Sum-rule bounds on the π polarizability of 2-fluorophenol

2-Fluorophenol, C₆H₅FO, is the planar ring C(OH)–C(F)–CH–CH–CH–CH, numbered 1 to 6 in that order, with O7 on C1 and F8 on C2. The ring atoms lie on a circle in the yz plane, with z pointing from its centre to C1 and numbers increasing from +z towards +y, and outside bonds are radial (120° angles within substituents, O–H turned towards the next ring atom). It has C1–C2 = 1.40, C2–C3 = 1.39, C3–C4 = 1.40, C4–C5 = 1.40, C5–C6 = 1.40, C6–C1 = 1.40, C1–O7 = 1.35, C2–F8 = 1.35, O–H = 0.97 and C–H = 1.09 Å. Ĥ is the Coulomb Hamiltonian of 10 π electrons (48 more are frozen) in 8 orbitals: π₁² π₂² π₃² π₄² π₅² of Hartree–Fock (RHF) in cc-pVDZ, and the 3 virtual π combinations closest to the STO-3G space. Its rounded integrals define a finite-basis problem, not the continuum one. Energies are in Eh, with totals counted from E(RHF) = −404.436 Eh. The Fock levels are π₁ −0.701 (83% on F8), π₂ −0.591 (63% on O7), π₃ −0.486 (21% on C4), π₄ −0.346, π₅ −0.319 (30% on C4), π₆ 0.224 (27% on C3), π₇ 0.234 (34% on C1) and π₈ 0.453. Percentages are uncertified weights of orbitals on atoms and, below, of vectors in excitations i → a of the RHF determinant (only the largest are listed).

ψ is the lowest of 1176 ¹A′ states (in Cs). An excited state n, at ω above it, has strength s = |⟨n|Z|ψ⟩|², where Z sums the electrons' coordinates. Bound α_zz = 2Σs/ω, and likewise α_yy, in atomic units, from the sums m_k = Σsωᵏ, which are expectation values in ψ, and a sharp floor under ω. Bounds are rounded outwards. Widths are taken from the printed bounds; other table entries, intermediate steps and diagnostics use unrounded values.

Z takes ψ into 1175 excited ¹A′ states, as 46% π₅ → π₇ and 38% π₄ → π₆. The lowest (44% π₅ → π₆) has ω ≥ Δ = 0.237. Both ψ and Δ come from an untimed diagonalization, and are then verified. The sums are m₀ = 5.30262, m₁ = 2.24681, m₂ = 0.980024 and m₃ = 0.451273. Putting every ω at Δ gives Unsöld's α_zz ≤ 2m₀/Δ = 10.605/0.237 ≈ 44.8. The mean is a₁ = m₁/m₀ = 0.42372, so by convexity α_zz ≥ 10.605/0.42372 ≈ 25.0. With the variance b₁² = m₂/m₀ − a₁² ≈ 0.00528, the worst case is a 2×2 matrix with elements a₁, b₁ and a* that has one level at Δ. That needs a* = 0.237 + 0.00528/(0.42372 − 0.237) ≈ 0.2653, so α_zz ≤ 10.605/(0.42372 − 0.00528/0.2653) ≈ 26.3. From m₃ the true element is a₂ ≈ 0.8620, and 10.605/(0.42372 − 0.00528/0.8620) ≈ 25.39 is a lower bound again. In general the sums through m_2k fix k Lanczos steps, and α_zz = 2m₀/(a₁ − b₁²/(a₂ − b₂²/…)). As the derivatives of 1/ω alternate in sign, this is too low when cut off after a_k (Gauss), and too high when closed by the a* that puts a pole at Δ (Radau):
k | a_k | b_k | a* | α_zz ≥ | ≤ | width/middle
1 | 0.4237 | 0.07269 | 0.2653 | 25.0 | 26.3 | 5.1%
2 | 0.8620 | 0.2581 | 0.3486 | 25.39 | 25.51 | 0.47%
3 | 1.197 | 0.5366 | 0.5765 | 25.422 | 25.443 | 0.083%
4 | 1.307 | 0.5815 | 0.6998 | 25.4285 | 25.4339 | 0.021%

The 4 steps take 9 ms. At k = 2, Gauss puts the rounded strengths 5.168 at 0.412 and 0.135 at 0.874, and Radau 0.124 at 0.237, 5.102 at 0.420 and 0.077 at 0.977. The uncertified spectrum's main lines are 0.333 at 0.365 (47% π₅ → π₇), 4.37 at 0.413 (55% π₄ → π₆) and 0.202 at 0.421 (39% π₄ → π₇). Radau's pole at Δ gives 4.1% of its bound, but the real level only 0.081% of α_zz. The upper side has 68% of the unrounded slack. The oscillator strengths sum to 2m₁ = 4.49, against 10 active electrons.

Y takes ψ into 1175 excited ¹A′ states, as 44% π₅ → π₆ and 40% π₄ → π₇. The lowest (44% π₅ → π₆) has ω ≥ Δ = 0.237. Here m₀ = 4.642, so α_yy ≤ 9.283/0.237 ≈ 39.2, and then:
k | a_k | b_k | a* | α_yy ≥ | ≤ | width/middle
1 | 0.4370 | 0.08057 | 0.2695 | 21.2 | 22.5 | 5.9%
2 | 0.8286 | 0.2609 | 0.3587 | 21.63 | 21.75 | 0.55%
3 | 0.9761 | 0.5377 | 0.7054 | 21.666 | 21.698 | 0.15%

By each table's last row, the difference α_zz − α_yy lies in [3.7305, 3.7679], and its sign is settled at k = 1. At a frequency ν < 0.237, 2/ω becomes 1/(ω − ν) + 1/(ω + ν). At k = 4, the ν² coefficient of α_zz lies in [149.66, 150.39], and α_zz(ν) in:
ν | k = 1 | k = 2 | k = 4
0.071 | [25.7, 27.4] | [26.16, 26.33] | [26.2063, 26.2162]
0.14 | [28.0, 31.6] | [28.67, 29.11] | [28.751, 28.790]
0.21 | [33.1, 53.4] | [34.2, 37.5] | [34.39, 34.83]